A one-dimensional mixture of three Bose gases with contact repulsion

Spinless particles fill an infinite line, with ħ = 1, total density 1 and pair potentials λc δ(x − x′). We bound the ground-state energy per particle, E, at λ = 0.05, 0.1, 1 and 2.

Species | Density | Mass | c with A | c with B | c with C
A (boson) | 0.2 | 1 | 3 | 3 | 0
B (boson) | 0.4 | 1 | 3 | 6 | 1
C (boson) | 0.4 | 1 | 0 | 1 | 4

Bounds on E and e(γ) are rounded outwards (lower ones down, upper ones up). Gaps come from the printed numbers.

A Lieb–Liniger gas of density n, inverse mass μ and coupling g has the energy density μn³e(γ)/2, with γ = g/(μn). Here e rises from γ at weak coupling to π²/3, and is enclosed from its integral equation, at the unrounded γ. The lowest state of any symmetry is bosonic, so this is a lower bound for any set of species that share μ and g. Split H into such pieces, where the μ's of those that hold a species add to at most its 1/mass, and the g's of those that hold a pair to at most its λc. The pieces' energies add to a lower bound.

λ | Piece | n | μ | g | γ | e(γ) ≥ | Energy
0.05 | AB | 0.6 | 0.56 | 0.15 | 0.446 | 0.3326 | 0.020116
0.05 | BC | 0.8 | 0.21 | 0.05 | 0.298 | 0.2344 | 0.012601
0.05 | B | 0.4 | 0.23 | 0.1 | 1.09 | 0.6809 | 0.005011
0.05 | C | 0.4 | 0.79 | 0.15 | 0.475 | 0.3503 | 0.008856
So E ≥ 0.04658.
0.1 | AB | 0.6 | 0.56 | 0.3 | 0.893 | 0.5855 | 0.03541
0.1 | BC | 0.8 | 0.22 | 0.1 | 0.568 | 0.4070 | 0.02292
0.1 | B | 0.4 | 0.22 | 0.2 | 2.27 | 1.141 | 0.00803
0.1 | C | 0.4 | 0.78 | 0.3 | 0.962 | 0.6201 | 0.01548
So E ≥ 0.0818.
1 | AB | 0.6 | 0.69 | 3 | 7.25 | 2.069 | 0.1542
1 | BC | 0.8 | 0.31 | 1 | 4.03 | 1.591 | 0.1263
1 | C | 0.4 | 0.69 | 3 | 10.9 | 2.368 | 0.0523
So E ≥ 0.332. Unused coupling: BB 2.
2 | AB | 0.6 | 0.61 | 5.83 | 15.9 | 2.606 | 0.1717
2 | BC | 0.8 | 0.387 | 2 | 6.46 | 1.978 | 0.1960
2 | A | 0.2 | 0.39 | 0.17 | 2.18 | 1.110 | 0.0017
2 | B | 0.4 | 0.003 | 4.17 | 3480 | 3.286 | 0.0003
2 | C | 0.4 | 0.613 | 6 | 24.5 | 2.814 | 0.0552
So E ≥ 0.424. Unused coupling: AB 0.17.

From above, a group of species shares one Lieb–Liniger wavefunction, with μ averaged over its particles and g over its pairs. Groups that overlap are independent, and add the mean field λc n n′ for each two of their species. Separate domains divide the line; n is then the density inside one, and its energy is weighted by its share.

λ | Group | Domain (share) | n | μ | g | γ | e(γ) ≤ | Energy
0.05 | AB | 1 (1) | 0.6 | 1 | 13/60 | 0.361 | 0.27741 | 0.029960
0.05 | C | 1 (1) | 0.4 | 1 | 0.2 | 0.500 | 0.36600 | 0.011712
Mean field adds 0.008000, so E ≤ 0.04968.
0.1 | AB | 1 (1) | 0.6 | 1 | 13/30 | 0.722 | 0.4951 | 0.05347
0.1 | C | 1 (1) | 0.4 | 1 | 0.4 | 1.00 | 0.6393 | 0.02046
Mean field adds 0.01600, so E ≤ 0.0900.
1 | AB | 1 (1) | 0.6 | 1 | 13/3 | 7.22 | 2.068 | 0.2233
1 | C | 1 (1) | 0.4 | 1 | 4 | 10.0 | 2.311 | 0.0740
Mean field adds 0.1600, so E ≤ 0.458.
2 | A | 1 (0.5) | 0.4 | 1 | 6 | 15.0 | 2.572 | 0.0412
2 | C | 1 (0.5) | 0.8 | 1 | 8 | 10.0 | 2.311 | 0.2958
2 | B | 2 (0.5) | 0.8 | 1 | 12 | 15.0 | 2.572 | 0.3292
So E ≤ 0.667.

Method | λ = 0.05 | λ = 0.1 | λ = 1 | λ = 2
E ≥, pieces of one species (0.03 s per λ) | 0.03007 | 0.0514 | 0.166 | 0.191
E ≥, pieces of up to two species (0.05 s) | 0.04658 | 0.0818 | 0.332 | 0.424
E ≥, pieces of up to three species (0.04 s) | 0.04658 | 0.0818 | 0.332 | 0.424
E ≤, all independent | 0.05009 | 0.0915 | 0.567 | 0.992
E ≤, one group | 0.05403 | 0.1013 | 0.609 | 0.888
E ≤, all apart | 0.09130 | 0.1667 | 0.828 | 1.103
E ≤, best grouping | 0.04968 | 0.0900 | 0.458 | 0.667
best gap/upper bound | 6.2% | 9.1% | 28% | 36%